The best order of 6 unequal screened charges in a quartic well

6 classical particles move on the x axis: 2 of kind A (charge q = 2, trap energy 0.5x⁴), 3 of kind B (charge q = 3, trap energy 0.75x⁴) and 1 of kind C (charge q = 4, trap energy x⁴). A pair at distance r adds qq′ exp(−r)/r. Find the order in the ground state, and enclose its energy E₀.

Bounds, including the cost of other orders, are rounded outwards (lower ones down, upper ones up), and the closest rival's energy down and its slack up. Percentages come from the printed bounds.

In a fixed order each pair energy is convex in x′ − x, so it lies above its tangent at trial positions, a constant force qq′ e⁻ʳ(1 + r)/r². The particles then decouple. With G the net force on one from the others, minimizing qx⁴/4 − Gx gives E ≥ E_trial − Σ [qx⁴/4 − Gx + ¾(G⁴/q)^(1/3)] for that whole order. Take ABBBCA at −1.89, −1.212, −0.467, 0.298, 1.127, 1.882. For each later particle, a row gives the distance, the pair energy and the force on that particle.
A₁ | 0.678, 4.49231, 11.118 | 1.423, 1.01612, 1.73 | 2.188, 0.30752, 0.448 | 3.017, 0.12979, 0.173 | 3.772, 0.0244, 0.031
B₂ | 0.745, 5.73505, 13.433 | 1.51, 1.31668, 2.189 | 2.339, 0.49469, 0.706 | 3.094, 0.08789, 0.116
B₃ | 0.765, 5.47452, 12.631 | 1.594, 1.52907, 2.488 | 2.349, 0.24384, 0.348
B₄ | 0.829, 6.31825, 13.94 | 1.584, 0.77709, 1.268
C₅ | 0.755, 4.98024, 11.577
particle | G | qx³ | slack
A₁ | −13.5 | −13.503 | 1.5×10⁻⁷
B₂ | −5.326 | −5.341 | 8.6×10⁻⁶
B₃ | −0.304 | −0.306 | 6.1×10⁻⁷
B₄ | 0.06 | 0.079 | 0.00025
C₅ | 5.73 | 5.726 | 5.9×10⁻⁷
A₆ | 13.34 | 13.332 | 1.6×10⁻⁶
The rows' pair energies sum to 5.97014 + 7.63431 + 7.24743 + 7.09534 + 4.98024, and the trap adds 15.92572. The minimum for ABBBCA is therefore in [48.8529, 48.8532].

trial for ABBBCA | lower | upper | gap/E₀
equal spacing 0.8 from −2, matched to the equilibrium | 44.5 | 49.7 | 11%
equilibrium rounded to 0.1 | 41.8 | 49.0 | 15%
equilibrium rounded to 0.01 | 48.64 | 48.86 | 0.45%
equilibrium rounded to 0.001 | 48.85292 | 48.85319 | 0.00055%

The closest rival, ABBCBA, taken at −1.888, −1.208, −0.46, 0.385, 1.21, 1.89, has the unbalanced forces 0.034, −0.054, 0.025, 0.041, −0.051, −0.001, so it can't go below its energy less its slack, 48.973 − 0.001 = 48.972. Certifying all 30 orders (up to reflection) at their equilibria, in interval arithmetic, took 0.05 s. The table has the lowest 14 and the highest two.
rank | order | spacings | E, at least
1 | ABBBCA | 0.68, 0.74, 0.76, 0.83, 0.76 | 48.85318
2 | ABBCBA | 0.68, 0.75, 0.85, 0.82, 0.68 | 48.973
3 | ACABBB | 0.75, 0.73, 0.67, 0.75, 0.75 | 49.065
4 | ABBACB | 0.68, 0.74, 0.67, 0.74, 0.83 | 49.087
5 | ACBABB | 0.75, 0.82, 0.67, 0.66, 0.75 | 49.091
6 | ABABCB | 0.67, 0.65, 0.66, 0.83, 0.83 | 49.158
7 | ACBBAB | 0.75, 0.83, 0.76, 0.65, 0.66 | 49.159
8 | ABCABB | 0.68, 0.82, 0.74, 0.66, 0.75 | 49.177
9 | AABBCB | 0.59, 0.65, 0.76, 0.83, 0.83 | 49.221
10 | AACBBB | 0.59, 0.72, 0.84, 0.75, 0.75 | 49.225
11 | ABACBB | 0.68, 0.65, 0.74, 0.83, 0.75 | 49.231
12 | ABBCAB | 0.68, 0.75, 0.84, 0.73, 0.66 | 49.247
13 | ABCBAB | 0.68, 0.82, 0.84, 0.65, 0.66 | 49.274
14 | ABBABC | 0.67, 0.74, 0.66, 0.66, 0.82 | 49.320
29 | BABBAC | 0.65, 0.65, 0.75, 0.65, 0.72 | 49.674
30 | BAABBC | 0.65, 0.56, 0.65, 0.75, 0.82 | 49.719
The first equilibrium's energy is at most 48.85319. So 48.85318 ≤ E₀ ≤ 48.85319, and the ground state is ABBBCA. Any inequivalent order costs at least 0.11 more, about 0.23% of E₀.